Seven quantum particles joined as a network of 9 bonds: bounds from springs

Seven distinguishable particles of mass 1, except that number 1 has mass 2, move in the one-dimensional continuum at zero total momentum. They are bonded along 12, 16, 17, 23, 26, 34, 35, 45, 56, and H = Σpᵢ²/2mᵢ + Σ_bonds v(r), with ħ = 1. Bound the ground-state energy E for v = ln r and v = r⁴.

Bounds are rounded outwards (lower ones down, upper ones up), and the constants in their formulas in the safe direction. Percentages come from the printed numbers.

If the kinetic energy is at least Σap², with each p conjugate to its bond, then E is at least the sum of the lowest levels e(a) of ap² + v. The naive split divides each particle's 1/2m equally among its bonds. Any springs kr²/2 on the bonds give a split that wastes nothing: if their ground state has ⟨r²⟩ = (1/2)D on a bond, then a = kD²/2 and p = Σₗ⟨rₗ·r⟩pₗ/⟨r²⟩ (optimized Hall–Post). In the tables D, a and e are rounded down in turn, and sums count each bond of a row. For k = 1 the normal modes' z = ω² solve (z − 3)(z − 5)(2z⁴ − 17z³ + 48z² − 51z + 16) = 0, and are 0.536, 1.45, 2.68, 3, 3.83, 5, so Σω = ΣD ≈ 9.50.
bonds | naive a | D | a
12, 16 | 1/12 + 1/6 = 1/4 | 0.92018 | 0.42336
17 | 1/12 + 1/2 = 7/12 | 1.18943 | 0.70737
23, 56 | 1/6 + 1/6 = 1/3 | 1.10537 | 0.61092
26 | 1/6 + 1/6 = 1/3 | 1.02456 | 0.52486
34, 45 | 1/6 + 1/4 = 5/12 | 1.10525 | 0.61078
35 | 1/6 + 1/6 = 1/3 | 1.02456 | 0.52486

For v = ln r, scaling gives e(a) ≥ −0.529838 + (ln a)/2. The best springs obey k ∝ 1/D, solved by iteration (0.07 s) and rounded.
bond | naive e | e at k = 1 | tuned k | D | a | e
12 (×2) | −1.2230 | −0.9597 | 1 | 0.9450 | 0.4465 | −0.9330
17 | −0.7994 | −0.7030 | 0.64 | 1.4766 | 0.6977 | −0.7099
23 (×2) | −1.0792 | −0.7763 | 0.76 | 1.2468 | 0.5907 | −0.7931
26 | −1.0792 | −0.8522 | 0.86 | 1.0938 | 0.5144 | −0.8623
34 (×2) | −0.9676 | −0.7764 | 0.74 | 1.2746 | 0.6011 | −0.7844
35 | −1.0792 | −0.8522 | 0.82 | 1.1523 | 0.5443 | −0.8340
Summing over bonds gives E ≥ −9.4974 (naive), −7.4322 (k = 1) and −7.4272 (tuned k). Parabolas α + 4.48 kr²/2 that touch v lie above it, so envelope theory gives Σα + (1/2)Σω ≤ −10.2749 + 4.2513 × √4.48, and E ≤ −1.2765. A Gaussian with variances sD has ⟨H⟩ ≤ 1.0629/s + 4.5 ln s − 4.9992, so E ≤ −6.9930 at s = 0.236. Write it as exp(−ρ²/4s). Any function of this hyperradius ρ sees at most −0.70860∇² + 9 ln ρ − 12.270 in 6 dimensions, the operator that reproduces those terms, so E ≤ −7.1082.
Thus −7.4272 ≤ E ≤ −7.1082. Relative to ⟨T⟩ = 4.5, the three splits fall short by 53%, 7.2% and 7.1%, and the envelope misses by 130%. Tuning the springs closes 2% of the gap left at k = 1.

For v = r⁴, scaling gives e(a) ≥ 1.06036 a^(2/3). The best springs obey k ∝ D, solved by iteration (0.06 s) and rounded.
bond | naive e | e at k = 1 | tuned k | D | a | e
12 (×2) | 0.4208 | 0.59785 | 0.83 | 0.99496 | 0.41082 | 0.58598
17 | 0.7402 | 0.84181 | 1 | 1.19257 | 0.71111 | 0.84478
23 (×2) | 0.5097 | 0.76344 | 0.96 | 1.13923 | 0.62296 | 0.77344
26 | 0.5097 | 0.68994 | 0.91 | 1.08137 | 0.53205 | 0.69623
34 (×2) | 0.5915 | 0.76332 | 0.95 | 1.13775 | 0.61487 | 0.76672
35 | 0.5097 | 0.68994 | 0.9 | 1.06643 | 0.51177 | 0.67842
Summing over bonds gives E ≥ 4.8036 (naive), 6.47091 (k = 1) and 6.47171 (tuned k). Parabolas α + 1.78 kr²/2 that touch v lie below it, so envelope theory gives Σα + (1/2)Σω ≥ −1.5177 + 4.5685 × √1.78, and E ≥ 4.5774. A Gaussian with variances sD has ⟨H⟩ ≤ 1.1422/s + 32.681 s², so E ≤ 6.6024 at s = 0.259. Functions of its hyperradius see at most −0.76147∇² + 0.68086 ρ⁴ in 6 dimensions, so E ≤ 6.5496.
Thus 6.47171 ≤ E ≤ 6.5496. Relative to the best upper bound, the three splits fall short by 27%, 1.2% and 1.2%, and the envelope misses by 30%. Tuning the springs closes 1% of the gap left at k = 1.